Three bosons in a triple well, in one dimension

Three bosons (ħ = m = 1) move in the continuum on the whole line, in the potential v(x) = −7 exp(−(x + 2)²/0.5625) − 6 exp(−x²/0.5625) − 6 exp(−(x − 2)²/0.5625). They have the softened dipolar repulsion w(r) = 1/(r² + 0.5625)^(3/2). E is the lowest level, and E′ the second level.

Bounds, including those on v, orbital energies and Onsager's cost, are rounded outwards (lower ones down, upper ones up). Gaps come from the printed numbers.

Cutting the line at ±6 with Neumann conditions can only lower E, and v ≥ −0.001 outside. With one, two or three particles out there, their repulsion dropped and the rest bounded as below, the energy is at least −9.078 − 0.001 = −9.079, −4.907 − 2 × 0.001 = −4.909 or −3 × 0.001 = −0.003. So a lower bound for |x| < 6 holds on the whole line, up to −9.079.

Inside the cuts, orbitals 1 to 3 have energies of at least −4.907, −4.234, −3.968. Dropping w gives E ≥ −3 × 4.907 = −14.721.

Onsager: w is positive definite, so the three particles with countercharges 1, 0.7 and 0.6 at −2, 0 and 2 have energy ≥ 0, self-terms included. In place of their repulsion, v gains w(|x + 2|) + 0.7w(|x|) + 0.6w(|x − 2|), at a cost of ½(3 + 1² + 0.7² + 0.6²)w(0) + 1.12w(2) + 0.6w(4) ≤ 5.872. The new levels inside the cuts give E ≥ −3 × 3.059 − 5.872 = −15.049, worse than dropping w.

A preliminary trial state gives E ≤ −12.88. Bazley's inequality w ≥ P[P(w + c)⁻¹P]⁻¹P − c holds for any projection P and shift c > 0. If P keeps the orbital products with energy under the cutoff −12.88 + 3c, all others stay at or above −12.88, and a finite matrix gives the bound. Projected singly, the pairs in the orbitals (1,1,1), even or odd under exchange, would trade means for harmonic means:
pair | number | ⟨w⟩ | 1/⟨1/(w + 0.7)⟩ − 0.7
(1,1) even | 3 | 1.531 | 1.241
First order is about −14.721 + 3 × 1.531 ≈ −10.128. The cutoff −10.78 keeps 13 states and gives −12.921. The best trial state's main configurations in the first eight orbitals have these uncertified weights.
orbitals | energy | in that matrix's lowest state | in the best trial state
(1,2,2) | −4.907 − 2 × 4.234 = −13.375 | 0.4212 | 0.4599
(1,3,3) | −4.907 − 2 × 3.968 = −12.843 | 0.2026 | 0.2223
(1,1,2) | −2 × 4.907 − 4.234 = −14.048 | 0.2353 | 0.1826
(1,1,3) | −2 × 4.907 − 3.968 = −13.782 | 0.0998 | 0.0882
(1,2,3) | −4.907 − 4.234 − 3.968 = −13.109 | 0.0195 | 0.0198
(2,2,2) | −3 × 4.234 = −12.702 | 0.0121 | 0.0129
(3,3,3) | −3 × 3.968 = −11.904 | 0.0026 | 0.0030
all others | – | 0.0069 | 0.0113

Rayleigh–Ritz with walls at ±6 gives upper bounds, and gaps are relative to w's effect, 1.84.
c | cutoff | Neumann states | lower | upper | gap | time
0.7 | −10.78 | 13 | −12.921 | −12.860 | 3.3% | 30 ms
1.5 | −8.38 | 37 | −12.896 | −12.878 | 0.98% | 40 ms
3 | −3.88 | 145 | −12.8857 | −12.8836 | 0.11% | 60 ms
7 | 8.12 | 980 | −12.88433 | −12.88419 | 0.0076% | 0.57 s
So −12.88433 ≤ E ≤ −12.88419. Removing particles in turn leaves two particles in [−9.07768, −9.07766], costing 3.80651 to 3.80667, then one particle in [−4.90632, −4.90631], costing 4.17134 to 4.17137.

The same method encloses the other states.
state | bound without w (inside the cuts) | main orbitals and weight | lower | upper | minus E
second level | −14.048 | (1,1,2), 67% | −12.3072 | −12.3058 | [0.57699, 0.57853]
third level | −13.782 | (1,1,3), 81% | −12.0623 | −12.0609 | [0.82189, 0.82343]

Other repulsions give:
w | E | E′ − E
0.1/(r² + 0.5625)^(3/2) | [−14.27404, −14.27378] | [0.42148, 0.42187]
0.25/(r² + 0.5625)^(3/2) | [−13.73725, −13.73647] | [0.21277, 0.21432]
0.5/(r² + 0.5625)^(3/2) | [−13.2836, −13.2822] | [0.2485, 0.2512]
1.5/(r² + 0.5625)^(3/2) | [−12.67621, −12.67605] | [1.09805, 1.10451]